# A lower bound for every wave function made of electron pairs in fixed orbitals: 6 electrons in 5 orbitals of TiCl₄ with its Ti–Cl2, Ti–Cl3, Ti–Cl4 and Ti–Cl5 bonds stretched to 2.60 Å

TiCl₄, tetrahedral at the metal, with its Ti–Cl2, Ti–Cl3, Ti–Cl4 and Ti–Cl5 bonds stretched from 2.25 to 2.60 Å. We keep 6 electrons in 5 localized RHF/def2-SVP orbitals, and freeze the other 84. Filled in the mean field: 1 = σ(Ti–Cl2), 2 = p(Cl2), 3 = p′(Cl2). Empty: 4 = dz²(Ti), 5 = σ*(Ti–Cl2). Only h_pp and the Coulomb and exchange integrals are kept, as no others matter below.

H = Σ h_pq E_pq + ½ Σ (pq|rs) (E_pq E_rs − δ_qr E_ps), where E_pq = a†_p↑ a_q↑ + a†_p↓ a_q↓. It is defined by these rounded integrals, in millihartree, with h_pq = h_qp and (pq|rs) = (qp|rs) = (rs|pq). Any others are zero.
h11 = −2720, h22 = −2676, h33 = −2676, h44 = −1507, h55 = −1668
(11|11) = 496, (11|22) = 421, (11|33) = 421, (11|44) = 293, (11|55) = 330, (22|22) = 506, (22|33) = 451, (22|44) = 208, (22|55) = 259, (33|33) = 506, (33|44) = 210, (33|55) = 259, (44|44) = 601, (44|55) = 455, (55|55) = 419
(12|12) = 32, (13|13) = 32, (14|14) = 4, (15|15) = 82, (23|23) = 27, (24|24) = 2, (25|25) = 7, (34|34) = 10, (35|35) = 7, (45|45) = 14

Proved bounds are rounded outwards, the gaps between them come from the printed numbers, and a number after “at most” is rounded up. Means, estimates and other approximate numbers below are rounded one at a time, so a list of them can miss its exact total in the last digit, and one that shows as zero may just be small.

Let E be the lowest energy of 6 electrons among states in which each of these orbitals is either empty or doubly occupied (seniority zero). They include perfect pairing, the antisymmetrized geminal power and pair coupled cluster in these orbitals, so a lower bound on E limits the expectation value of H in any of those wave functions.

## Pairs as hard-core bosons

Let b_p = a_p↓ a_p↑ and N_p = b_p†b_p, which is 0 or 1. The b of different orbitals commute, and b_p b_p† = 1 − N_p. On these states
H = Σ_p (2 h_pp + (pp|pp)) N_p + Σ_{p<q} (4 (pp|qq) − 2 K_pq) N_p N_q + Σ_{p<q} K_pq (b_p†b_q + b_q†b_p),
with K_pq = (pq|pq). Count departures from the mean-field state Φ by x_i = 1 − N_i for its filled orbitals and x_a = N_a for its empty ones. Then the first two sums are
D = −9646 + 1704 x1 + 1476 x2 + 1476 x3 + 399 x4 + 283 x5 + 1620 x1x2 + 1620 x1x3 − 1164 x1x4 − 1156 x1x5 + 1750 x2x3 − 828 x2x4 − 1022 x2x5 − 820 x3x4 − 1022 x3x5 + 1792 x4x5

## A trial state

Moving a pair from i to a raises D by some Δ. If that were the only excitation, it would have the amplitude −t, with t = K/(Δ/2 + √(Δ²/4 + K²)), and would lower the energy by K t. These are the main ones.

| i → a | K | Δ | t | K t |
| --- | --- | --- | --- | --- |
| 1 → 4 | 4 | 939 | 0.004 | 0.0 |
| 1 → 5 | 82 | 831 | 0.098 | 8.0 |
| 2 → 4 | 2 | 1047 | 0.002 | 0.0 |
| 2 → 5 | 7 | 737 | 0.009 | 0.1 |
| 3 → 4 | 10 | 1055 | 0.009 | 0.1 |
| 3 → 5 | 7 | 737 | 0.009 | 0.1 |

Tuning the amplitudes numerically for the lowest energy gives
ψ = exp(−0.1 b5†b1 − 0.01 b5†b2 − 0.01 b4†b3) Φ.
Summing exactly over its 6 configurations gives ⟨x⟩ ≈ (0.010, 0.000, 0.000, 0.000, 0.010). D has the mean −9637.59 and the hops −16.51, both rounded up, so E ≤ −9654.1.

## A nearly linear bound on D

The squares will need a positive multiple of each x, so first get rid of most of D's products. They are large, but they are nearly those of the square of the total charge. With y_i = −x_i and y_a = x_a, the sum Σ y is zero, so we may subtract (Σ λ_p y_p)(Σ y). That takes λ_p + λ_q from the coefficient of each y_p y_q, and λ_p from that of x_p, as x² = x. If every y_p y_q had the same coefficient, taking each λ to be half of it would remove them all. In general we tune the λ numerically for the best final bound, together with the bounds on the products that remain. That tuning allows the square of any combination of the b, or of the b†, and not only the simpler squares in the next section. Tuning the λ, with general squares and nothing rounded, reaches a lower bound of about −9654.2 (computed, not proved). With
λ = (877, 743, 743, 287, 279),
D = −9646 + 827 x1 + 733 x2 + 733 x3 + 112 x4 + 4 x5 + 264 x2x3 + 202 x2x4 + 210 x3x4 + 1226 x4x5
Keep each positive product k_ia x_i x_a whose filled and empty orbitals are joined by a hop, and drop the other positive products.
That leaves
D ≥ −9646 + 827 x1 + 733 x2 + 733 x3 + 112 x4 + 4 x5 + 202 x2x4 + 210 x3x4

## Squares that vanish to first order

To first order in its amplitudes, a state like ψ is annihilated by B_i = b_i† + Σ_a t_ia b_a† and by B_a = b_a + Σ_i t_ia b_i. Subtract Σ z_p B_p†B_p from H. Subtract the square of b_i†b_a + t_ia too, with the weight k_ia, which uses up a kept product and costs k_ia t_ia². That removes the hop between i and a exactly if t_ia = K_ia/(z_i + z_a + k_ia). The squares of the B also contain z_p x_p + r_p (1 − x_p), where r_p = Σ_q z_q t_pq², which we round up, and the r are what lowers the bound. A hop c between two filled or two empty orbitals becomes a square when |c| (x_p + x_q) is added, so that is taken from the x too. The z should be as large as all this allows. Subtracting μ Σ y trades the filled orbitals' coefficients against the empty ones'. The numerically tuned value μ = −340 leaves room for
z = (427, 334, 334, 438, 335)
B1 = b1† + (4/865) b4† + (82/762) b5†
B2 = b2† + (2/974) b4† + (7/669) b5†
B3 = b3† + (10/982) b4† + (7/669) b5†
B4 = b4 + (4/865) b1 + (2/974) b2 + (10/982) b3
B5 = b5 + (82/762) b1 + (7/669) b2 + (7/669) b3

The squares' cross terms also change the hops between two filled or two empty orbitals, to c = K_pq − Σ_s z_s t_ps t_qs. The table below adds up their unrounded sizes for each orbital, and rounds up. The c are about
31.6 for 1–2, 31.6 for 1–3, 27.0 for 2–3, 13.7 for 4–5

| orbital | coefficient of x, with μ | z | r | sizes of its leftover hops | what is left |
| --- | --- | --- | --- | --- | --- |
| 1 | 487 | 427 | 3.89 | 63.3 | 0.59 |
| 2 | 393 | 334 | 0.04 | 58.6 | 0.44 |
| 3 | 393 | 334 | 0.09 | 58.6 | 0.49 |
| 4 | 452 | 438 | 0.05 | 13.8 | 0.25 |
| 5 | 344 | 335 | 5.02 | 13.8 | 0.22 |

No leftover is negative. The terms k t² add up to at most 0.03. Hence E ≥ −9646 − 3.89 − 0.04 − 0.09 − 0.05 − 5.02 − 0.03 = −9655.12.

The lower bound is at most 1.1 below the upper bound. Evaluating each nonnegative part in ψ shows where that slack lies.

| part | slack |
| --- | --- |
| the squares for the filled orbitals | 0.1 |
| the squares for the empty orbitals | 0.1 |
| the squares for the leftover hops | 0.8 |
| the squares of the b_i†b_a + t | 0.0 |
| the products that were dropped or bounded | 0.0 |
| the leftover terms in x, and rounding | 0.0 |
| rounding of the total and of the rows above | 0.1 |

## Putting the other hops to work

A hop K between two filled or two empty orbitals was paid for by the plain square of b_p + b_q or its adjoint, which doesn't vanish on ψ. Use the square of B_p + B_q instead. It pays for part of the main hops as well, and should win back up to about K Σ_s (t_ps + t_qs)².

| hop | K | estimated gain |
| --- | --- | --- |
| 1–2 | 32 | 0.4 |
| 1–3 | 32 | 0.5 |
| 2–3 | 27 | 0.0 |
| 4–5 | 14 | 0.2 |

Do this for 1–2, 1–3 and 4–5, and skip any hop whose estimate is under 5% of the largest. So subtract Σ Z_pq B_p†B_q, where the matrix Z has z on its diagonal and these K off it, and is positive definite. The amplitudes must now solve Σ_j Z_ij t_ja + Σ_b t_ib Z_ba + k_ia t_ia = K_ia, and r_p = Σ t_pq Z_qs t_sp. With μ = −362, take
z = (467, 343, 343, 473, 370)
B1 = b1† + 0.0024 b4† + 0.0975 b5†
B2 = b2† + 0.0018 b4† + 0.0054 b5†
B3 = b3† + 0.0096 b4† + 0.0053 b5†
B4 = b4 + 0.0024 b1 + 0.0018 b2 + 0.0096 b3
B5 = b5 + 0.0975 b1 + 0.0054 b2 + 0.0053 b3

The squares' cross terms also change the hops between two filled or two empty orbitals, to c = K_pq − Z_pq − Σ t_ps Z_su t_uq. The table below adds up their unrounded sizes for each orbital, and rounds up. The c are about
−0.2 for 1–2, −0.2 for 1–3, 27.0 for 2–3, −0.2 for 4–5

| orbital | coefficient of x, with μ | z | r | sizes of its leftover hops | what is left |
| --- | --- | --- | --- | --- | --- |
| 1 | 465 | 467 | 3.53 | 0.5 | 1.03 |
| 2 | 371 | 343 | 0.02 | 27.2 | 0.82 |
| 3 | 371 | 343 | 0.06 | 27.2 | 0.86 |
| 4 | 474 | 473 | 0.04 | 0.2 | 0.84 |
| 5 | 366 | 370 | 4.53 | 0.2 | 0.33 |

No leftover is negative. Rounding the amplitudes leaves hops between filled and empty orbitals whose sizes add up to at most 0.09. The terms k t² add up to at most 0.03. Hence E ≥ −9646 − 3.53 − 0.02 − 0.06 − 0.04 − 4.53 − 0.09 − 0.03 = −9654.3.

The lower bound is at most 0.2 below the upper bound. Evaluating each nonnegative part in ψ shows where that slack lies.

| part | slack |
| --- | --- |
| the squares for the filled orbitals | 0.0 |
| the squares for the empty orbitals | 0.0 |
| the squares for the leftover hops | 0.0 |
| the squares of the b_i†b_a + t | 0.0 |
| the products that were dropped or bounded | 0.0 |
| the leftover terms in x, and rounding | 0.1 |
| rounding of the total and of the rows above | 0.1 |

## Result

So −9654.3 ≤ E ≤ −9654.1 is proved for this Hamiltonian. The window is 0.2 millihartree wide, against the 8.1 by which the upper bound lies below the mean-field determinant. Diagonalizing in floating point gives E ≈ −9654.2, which isn't part of the proof.

# The same method for 6 electrons in 5 orbitals of pyruvic acid

Pyruvic acid (C₃H₄O₃, SMILES CC(=O)C(=O)O, with its heavy atoms numbered from the left). Bond lengths in Å: C1–C2 1.50; C2–O3 1.20. We keep 6 electrons in 5 localized RHF/6-31G orbitals, and freeze the other 40. Filled in the mean field: 1 = σ(C1–C2), 2 = π(C2–O3), 3 = p(O3). Empty: 4 = π*(C2–O3), 5 = σ*(C1–C2). Only h_pp and the Coulomb and exchange integrals are kept, as no others matter below.

H = Σ h_pq E_pq + ½ Σ (pq|rs) (E_pq E_rs − δ_qr E_ps), where E_pq = a†_p↑ a_q↑ + a†_p↓ a_q↓. It is defined by these rounded integrals, in units of 5 millihartree, with h_pq = h_qp and (pq|rs) = (qp|rs) = (rs|pq). Any others are zero.
h11 = −568, h22 = −590, h33 = −603, h44 = −508, h55 = −368
(11|11) = 141, (11|22) = 72, (11|33) = 61, (11|44) = 90, (11|55) = 127, (22|22) = 113, (22|33) = 114, (22|44) = 106, (22|55) = 72, (33|33) = 151, (33|44) = 100, (33|55) = 63, (44|44) = 113, (44|55) = 88, (55|55) = 125
(12|12) = 3, (13|13) = 1, (14|14) = 6, (15|15) = 30, (23|23) = 5, (24|24) = 33, (25|25) = 2, (34|34) = 3, (35|35) = 4, (45|45) = 5

Let E be the lowest energy of 6 electrons among states in which each of these orbitals is either empty or doubly occupied (seniority zero).

## Pairs as hard-core bosons

On these states
H = Σ_p (2 h_pp + (pp|pp)) N_p + Σ_{p<q} (4 (pp|qq) − 2 K_pq) N_p N_q + Σ_{p<q} K_pq (b_p†b_q + b_q†b_p),
with K_pq = (pq|pq). Count departures from the mean-field state Φ by x_i = 1 − N_i for its filled orbitals and x_a = N_a for its empty ones. Then the first two sums are
D = −2147 + 471 x1 + 339 x2 + 367 x3 + 197 x4 + 365 x5 + 282 x1x2 + 242 x1x3 − 348 x1x4 − 448 x1x5 + 446 x2x3 − 358 x2x4 − 284 x2x5 − 394 x3x4 − 244 x3x5 + 342 x4x5

## A trial state

| i → a | K | Δ | t | K t |
| --- | --- | --- | --- | --- |
| 1 → 4 | 6 | 320 | 0.019 | 0.11 |
| 1 → 5 | 30 | 388 | 0.077 | 2.31 |
| 2 → 4 | 33 | 178 | 0.1794 | 5.92 |
| 2 → 5 | 2 | 420 | 0.005 | 0.01 |
| 3 → 4 | 3 | 170 | 0.018 | 0.05 |
| 3 → 5 | 4 | 488 | 0.008 | 0.03 |

Tuning the amplitudes numerically for the lowest energy gives
ψ = exp(−0.02 b4†b1 − 0.08 b5†b1 − 0.18 b4†b2 − 0.01 b4†b3 − 0.01 b5†b3) Φ.
Summing exactly over its 9 configurations gives ⟨x⟩ ≈ (0.007, 0.031, 0.000, 0.032, 0.006). D has the mean −2138.76 and the hops −16.58, both rounded up, so E ≤ −2155.34.

## A nearly linear bound on D

With y_i = −x_i and y_a = x_a, the sum Σ y is zero, so we may subtract (Σ λ_p y_p)(Σ y). Tuning the λ, with general squares and nothing rounded, reaches a lower bound of about −2155.45 (computed, not proved). With
λ = (136, 146, 106, 212, 138),
D = −2147 + 335 x1 + 193 x2 + 261 x3 − 15 x4 + 227 x5 − 174 x1x5 + 194 x2x3 − 76 x3x4 − 8 x4x5
Drop the positive products. Bound each negative one by its own x, using x_p (1 − x_q) ≥ 0:
−174 x1x5 ≥ −174 x5, −76 x3x4 ≥ −76 x3, −8 x4x5 ≥ −8 x5
That leaves
D ≥ −2147 + 335 x1 + 193 x2 + 185 x3 − 15 x4 + 45 x5

## Squares that vanish to first order

Subtract Σ z_p B_p†B_p from H. That removes the hop between i and a exactly if t_ia = K_ia/(z_i + z_a). The numerically tuned value μ = −98 leaves room for
z = (234.5, 90.6, 81.5, 81.9, 140)
B1 = b1† + (6/316.4) b4† + (30/374.5) b5†
B2 = b2† + (33/172.5) b4† + (2/230.6) b5†
B3 = b3† + (3/163.4) b4† + (4/221.5) b5†
B4 = b4 + (6/316.4) b1 + (33/172.5) b2 + (3/163.4) b3
B5 = b5 + (30/374.5) b1 + (2/230.6) b2 + (4/221.5) b3

The squares' cross terms also change the hops between two filled or two empty orbitals, to c = K_pq − Σ_s z_s t_ps t_qs. The table below adds up their unrounded sizes for each orbital, and rounds up. The c are about
2.61 for 1–2, 0.77 for 1–3, 4.69 for 2–3, 4.47 for 4–5

| orbital | coefficient of x, with μ | z | r | sizes of its leftover hops | what is left |
| --- | --- | --- | --- | --- | --- |
| 1 | 237 | 234.5 | 0.928 | 3.38 | 0.048 |
| 2 | 95 | 90.6 | 3.008 | 7.3 | 0.108 |
| 3 | 87 | 81.5 | 0.074 | 5.46 | 0.114 |
| 4 | 83 | 81.9 | 3.428 | 4.47 | 0.058 |
| 5 | 143 | 140 | 1.539 | 4.47 | 0.069 |

No leftover is negative. Hence E ≥ −2147 − 0.928 − 3.008 − 0.074 − 3.428 − 1.539 = −2155.977.

The lower bound is at most 0.64 below the upper bound.

| part | slack |
| --- | --- |
| the squares for the filled orbitals | 0.03 |
| the squares for the empty orbitals | 0.04 |
| the squares for the leftover hops | 0.47 |
| the products that were dropped or bounded | 0.08 |
| the leftover terms in x, and rounding | 0.01 |
| rounding of the total and of the rows above | 0.01 |

## Putting the other hops to work

A hop K between two filled or two empty orbitals was paid for by the plain square of b_p + b_q or its adjoint, which doesn't vanish on ψ. Use the square of B_p + B_q instead.

| hop | K | estimated gain |
| --- | --- | --- |
| 1–2 | 3 | 0.16 |
| 1–3 | 1 | 0.01 |
| 2–3 | 5 | 0.22 |
| 4–5 | 5 | 0.26 |

Do this for 1–2, 2–3 and 4–5, and skip any hop whose estimate is under 5% of the largest. So subtract Σ Z_pq B_p†B_q, where the matrix Z has z on its diagonal and these K off it, and is positive definite. The amplitudes must now solve Σ_j Z_ij t_ja + Σ_b t_ib Z_ba = K_ia, and r_p = Σ t_pq Z_qs t_sp. With μ = −98, take
z = (236.7, 97.1, 86, 85.7, 144)
B1 = b1† + 0.0157 b4† + 0.0786 b5†
B2 = b2† + 0.1799 b4† + 0.0032 b5†
B3 = b3† + 0.0117 b4† + 0.0171 b5†
B4 = b4 + 0.0157 b1 + 0.1799 b2 + 0.0117 b3
B5 = b5 + 0.0786 b1 + 0.0032 b2 + 0.0171 b3

The squares' cross terms also change the hops between two filled or two empty orbitals, to c = K_pq − Z_pq − Σ t_ps Z_su t_uq. The table below adds up their unrounded sizes for each orbital, and rounds up. The c are about
−0.35 for 1–2, 0.78 for 1–3, −0.20 for 2–3, −0.42 for 4–5

| orbital | coefficient of x, with μ | z | r | sizes of its leftover hops | what is left |
| --- | --- | --- | --- | --- | --- |
| 1 | 237 | 236.7 | 0.924 | 1.14 | 0.084 |
| 2 | 95 | 97.1 | 2.781 | 0.56 | 0.121 |
| 3 | 87 | 86 | 0.056 | 0.99 | 0.066 |
| 4 | 83 | 85.7 | 3.251 | 0.43 | 0.121 |
| 5 | 143 | 144 | 1.491 | 0.43 | 0.061 |

No leftover is negative. Rounding the amplitudes leaves hops between filled and empty orbitals whose sizes add up to at most 0.046. Hence E ≥ −2147 − 0.924 − 2.781 − 0.056 − 3.251 − 1.491 − 0.046 = −2155.549.

The lower bound is at most 0.21 below the upper bound.

| part | slack |
| --- | --- |
| the squares for the filled orbitals | 0.01 |
| the squares for the empty orbitals | 0.02 |
| the squares for the leftover hops | 0.04 |
| the products that were dropped or bounded | 0.08 |
| the leftover terms in x, and rounding | 0.06 |

## Testing a natural-orbital functional

Piris's functional PNOF7 prescribes the means of x_p x_q and b_p†b_q directly, without a wave function. Pair the orbitals as 1–5 and 2–4, and let φ_p = √(⟨x_p⟩(1 − ⟨x_p⟩)). The two orbitals of a pair are excited together, with ⟨b_i†b_a⟩ = −φ_i. Orbitals of different pairs are excited independently, and yet have ⟨b_p†b_q⟩ = −φ_p φ_q. With ⟨x⟩ = 0.007 and 0.034 for the pairs, which is near its minimum, and 0 for any other orbital, its energy is about −2155.68. That is below the bound, so no paired state has these means, and some part of the proof must be negative for them.

| part | value for PNOF7 |
| --- | --- |
| the squares for the filled orbitals | −0.15 |
| the squares for the empty orbitals | −0.17 |
| the squares for the leftover hops | 0.07 |
| the products that were dropped or bounded | 0.05 |
| the leftover terms in x, and rounding | 0.06 |
| rounding of the total and of the rows above | 0.01 |

## Result

So, rounding outwards, −2155.55 ≤ E ≤ −2155.34 is proved for this Hamiltonian. The window is 0.21 wide (about 1.1 millihartree), against the 8.34 by which the upper bound lies below the mean-field determinant. Diagonalizing in floating point gives E ≈ −2155.36, which isn't part of the proof.

# The same method for 4 electrons in 6 orbitals of the singlet [CH]C1=NO1

The singlet C₂HNO (SMILES [CH]C1=NO1, with its heavy atoms numbered from the left). Bond lengths in Å: C1–C2 1.28; C1–H 1.06. We keep 4 electrons in 6 localized RHF/6-31G orbitals, and freeze the other 24. Filled in the mean field: 1 = σ(C1–H), 2 = π(C1–C2). Empty: 3 = p(C1), 4 = σ*(C1–H), 5 = outer sp(C1), 6 = outer σ(C1–H). Outer orbitals lie beyond the valence shells. Only h_pp and the Coulomb and exchange integrals are kept, as no others matter below.

H = Σ h_pq E_pq + ½ Σ (pq|rs) (E_pq E_rs − δ_qr E_ps), where E_pq = a†_p↑ a_q↑ + a†_p↓ a_q↓. It is defined by these rounded integrals, in units of 5 millihartree, with h_pq = h_qp and (pq|rs) = (qp|rs) = (rs|pq). Any others are zero.
h11 = −473, h22 = −370, h33 = −356, h44 = −278, h55 = −188, h66 = −164
(11|11) = 139, (11|22) = 88, (11|33) = 98, (11|44) = 130, (11|55) = 83, (11|66) = 103, (22|22) = 106, (22|33) = 96, (22|44) = 84, (22|55) = 93, (22|66) = 66, (33|33) = 113, (33|44) = 93, (33|55) = 87, (33|66) = 72, (44|44) = 134, (44|55) = 81, (44|66) = 101, (55|55) = 93, (55|66) = 65, (66|66) = 92
(12|12) = 6, (13|13) = 9, (14|14) = 31, (15|15) = 3, (16|16) = 17, (23|23) = 7, (24|24) = 4, (25|25) = 17, (26|26) = 2, (34|34) = 6, (35|35) = 3, (36|36) = 2, (45|45) = 3, (46|46) = 13, (56|56) = 4

Let E be the lowest energy of 4 electrons among states in which each of these orbitals is either empty or doubly occupied (seniority zero).

## Pairs as hard-core bosons

On these states
H = Σ_p (2 h_pp + (pp|pp)) N_p + Σ_{p<q} (4 (pp|qq) − 2 K_pq) N_p N_q + Σ_{p<q} K_pq (b_p†b_q + b_q†b_p),
with K_pq = (pq|pq). Count departures from the mean-field state Φ by x_i = 1 − N_i for its filled orbitals and x_a = N_a for its empty ones. Then the first two sums are
D = −1101 + 467 x1 + 294 x2 + 145 x3 + 364 x4 + 381 x5 + 402 x6 + 340 x1x2 − 374 x1x3 − 458 x1x4 − 326 x1x5 − 378 x1x6 − 370 x2x3 − 328 x2x4 − 338 x2x5 − 260 x2x6 + 360 x3x4 + 342 x3x5 + 284 x3x6 + 318 x4x5 + 378 x4x6 + 252 x5x6

## A trial state

| i → a | K | Δ | t | K t |
| --- | --- | --- | --- | --- |
| 1 → 3 | 9 | 238 | 0.038 | 0.34 |
| 1 → 4 | 31 | 373 | 0.0825 | 2.56 |
| 1 → 5 | 3 | 522 | 0.006 | 0.02 |
| 1 → 6 | 17 | 491 | 0.0346 | 0.59 |
| 2 → 3 | 7 | 69 | 0.100 | 0.70 |
| 2 → 4 | 4 | 330 | 0.012 | 0.05 |
| 2 → 5 | 17 | 337 | 0.0503 | 0.86 |
| 2 → 6 | 2 | 436 | 0.005 | 0.01 |

Tuning the amplitudes numerically for the lowest energy gives
ψ = exp(−0.03 b3†b1 − 0.08 b4†b1 − 0.03 b6†b1 − 0.09 b3†b2 − 0.01 b4†b2 − 0.05 b5†b2) Φ.
Summing exactly over its 13 configurations gives ⟨x⟩ ≈ (0.008, 0.011, 0.009, 0.006, 0.002, 0.001). D has the mean −1096.563 and the hops −9.299, both rounded up, so E ≤ −1105.86.

## A nearly linear bound on D

With y_i = −x_i and y_a = x_a, the sum Σ y is zero, so we may subtract (Σ λ_p y_p)(Σ y). Tuning the λ, with general squares and nothing rounded, reaches a lower bound of about −1105.95 (computed, not proved). With
λ = (179, 161, 195, 167, 147, 99),
D = −1101 + 288 x1 + 133 x2 − 50 x3 + 197 x4 + 234 x5 + 303 x6 − 112 x1x4 − 100 x1x6 − 14 x2x3 − 30 x2x5 − 2 x3x4 − 10 x3x6 + 4 x4x5 + 112 x4x6 + 6 x5x6
Drop the positive products. Bound each negative one by its own x, using x_p (1 − x_q) ≥ 0:
−112 x1x4 ≥ −112 x4, −100 x1x6 ≥ −100 x6, −14 x2x3 ≥ −14 x3, −30 x2x5 ≥ −30 x5, −2 x3x4 ≥ −2 x4, −10 x3x6 ≥ −10 x6
That leaves
D ≥ −1101 + 288 x1 + 133 x2 − 64 x3 + 83 x4 + 204 x5 + 193 x6

## Squares that vanish to first order

Subtract Σ z_p B_p†B_p from H. That removes the hop between i and a exactly if t_ia = K_ia/(z_i + z_a). The numerically tuned value μ = −101 leaves room for
z = (183.3, 27.9, 28, 164.9, 295.4, 276.1)
B1 = b1† + (9/211.3) b3† + (31/348.2) b4† + (3/478.7) b5† + (17/459.4) b6†
B2 = b2† + (7/55.9) b3† + (4/192.8) b4† + (17/323.3) b5† + (2/304) b6†
B3 = b3 + (9/211.3) b1 + (7/55.9) b2
B4 = b4 + (31/348.2) b1 + (4/192.8) b2
B5 = b5 + (3/478.7) b1 + (17/323.3) b2
B6 = b6 + (17/459.4) b1 + (2/304) b2

The squares' cross terms also change the hops between two filled or two empty orbitals, to c = K_pq − Σ_s z_s t_ps t_qs. The table below adds up their unrounded sizes for each orbital, and rounds up. The c are about
5.38 for 1–2, 5.23 for 3–4, 2.77 for 3–5, 1.69 for 3–6, 2.87 for 4–5, 12.39 for 4–6, 3.95 for 5–6

| orbital | coefficient of x, with μ | z | r | sizes of its leftover hops | what is left |
| --- | --- | --- | --- | --- | --- |
| 1 | 187 | 183.3 | 1.748 | 5.39 | 0.058 |
| 2 | 32 | 27.9 | 1.339 | 5.39 | 0.049 |
| 3 | 37 | 28 | 0.771 | 9.69 | 0.081 |
| 4 | 184 | 164.9 | 1.465 | 20.5 | 0.065 |
| 5 | 305 | 295.4 | 0.085 | 9.59 | 0.095 |
| 6 | 294 | 276.1 | 0.253 | 18.03 | 0.123 |

No leftover is negative. Hence E ≥ −1101 − 1.748 − 1.339 − 0.771 − 1.465 − 0.085 − 0.253 = −1106.661.

The lower bound is at most 0.81 below the upper bound.

| part | slack |
| --- | --- |
| the squares for the filled orbitals | 0.12 |
| the squares for the empty orbitals | 0.11 |
| the squares for the leftover hops | 0.52 |
| the products that were dropped or bounded | 0.05 |
| the leftover terms in x, and rounding | 0.01 |

## Putting the other hops to work

A hop K between two filled or two empty orbitals was paid for by the plain square of b_p + b_q or its adjoint, which doesn't vanish on ψ. Use the square of B_p + B_q instead.

| hop | K | estimated gain |
| --- | --- | --- |
| 1–2 | 6 | 0.27 |
| 3–4 | 6 | 0.23 |
| 3–5 | 3 | 0.10 |
| 3–6 | 2 | 0.05 |
| 4–5 | 3 | 0.04 |
| 4–6 | 13 | 0.22 |
| 5–6 | 4 | 0.02 |

Do this for 1–2, 3–4, 3–5, 3–6, 4–5, 4–6 and 5–6. So subtract Σ Z_pq B_p†B_q, where the matrix Z has z on its diagonal and these K off it, and is positive definite. The amplitudes must now solve Σ_j Z_ij t_ja + Σ_b t_ib Z_ba = K_ia, and r_p = Σ t_pq Z_qs t_sp. With μ = −99, take
z = (190.1, 34.6, 34.4, 181.9, 302.6, 291.3)
B1 = b1† + 0.035 b3† + 0.0814 b4† + 0.0045 b5† + 0.0329 b6†
B2 = b2† + 0.095 b3† + 0.0127 b4† + 0.0493 b5† + 0.0038 b6†
B3 = b3 + 0.035 b1 + 0.095 b2
B4 = b4 + 0.0814 b1 + 0.0127 b2
B5 = b5 + 0.0045 b1 + 0.0493 b2
B6 = b6 + 0.0329 b1 + 0.0038 b2

The squares' cross terms also change the hops between two filled or two empty orbitals, to c = K_pq − Z_pq − Σ t_ps Z_su t_uq. The table below adds up their unrounded sizes for each orbital, and rounds up. The c are about
−0.50 for 1–2, −0.63 for 3–4, −0.20 for 3–5, −0.25 for 3–6, −0.12 for 4–5, −0.52 for 4–6, −0.04 for 5–6

| orbital | coefficient of x, with μ | z | r | sizes of its leftover hops | what is left |
| --- | --- | --- | --- | --- | --- |
| 1 | 189 | 190.1 | 1.682 | 0.5 | 0.082 |
| 2 | 34 | 34.6 | 1.131 | 0.5 | 0.031 |
| 3 | 35 | 34.4 | 0.586 | 1.09 | 0.096 |
| 4 | 182 | 181.9 | 1.278 | 1.27 | 0.108 |
| 5 | 303 | 302.6 | 0.091 | 0.37 | 0.121 |
| 6 | 292 | 291.3 | 0.208 | 0.82 | 0.088 |

No leftover is negative. Rounding the amplitudes leaves hops between filled and empty orbitals whose sizes add up to at most 0.058. Hence E ≥ −1101 − 1.682 − 1.131 − 0.586 − 1.278 − 0.091 − 0.208 − 0.058 = −1106.034.

The lower bound is at most 0.18 below the upper bound.

| part | slack |
| --- | --- |
| the squares for the filled orbitals | 0.03 |
| the squares for the empty orbitals | 0.02 |
| the squares for the leftover hops | 0.02 |
| the products that were dropped or bounded | 0.05 |
| the leftover terms in x, and rounding | 0.06 |

## Testing a natural-orbital functional

Piris's functional PNOF7 prescribes the means of x_p x_q and b_p†b_q directly, without a wave function. Pair the orbitals as 1–4 and 2–3, and let φ_p = √(⟨x_p⟩(1 − ⟨x_p⟩)). With ⟨x⟩ = 0.008 and 0.017 for the pairs, which is near its minimum, and 0 for any other orbital, its energy is about −1104.75. That is above the proved bound, so this test doesn't rule these means out.

## Result

So, rounding outwards, −1106.04 ≤ E ≤ −1105.86 is proved for this Hamiltonian. The window is 0.18 wide (about 0.90 millihartree), against the 4.86 by which the upper bound lies below the mean-field determinant. Diagonalizing in floating point gives E ≈ −1105.88, which isn't part of the proof.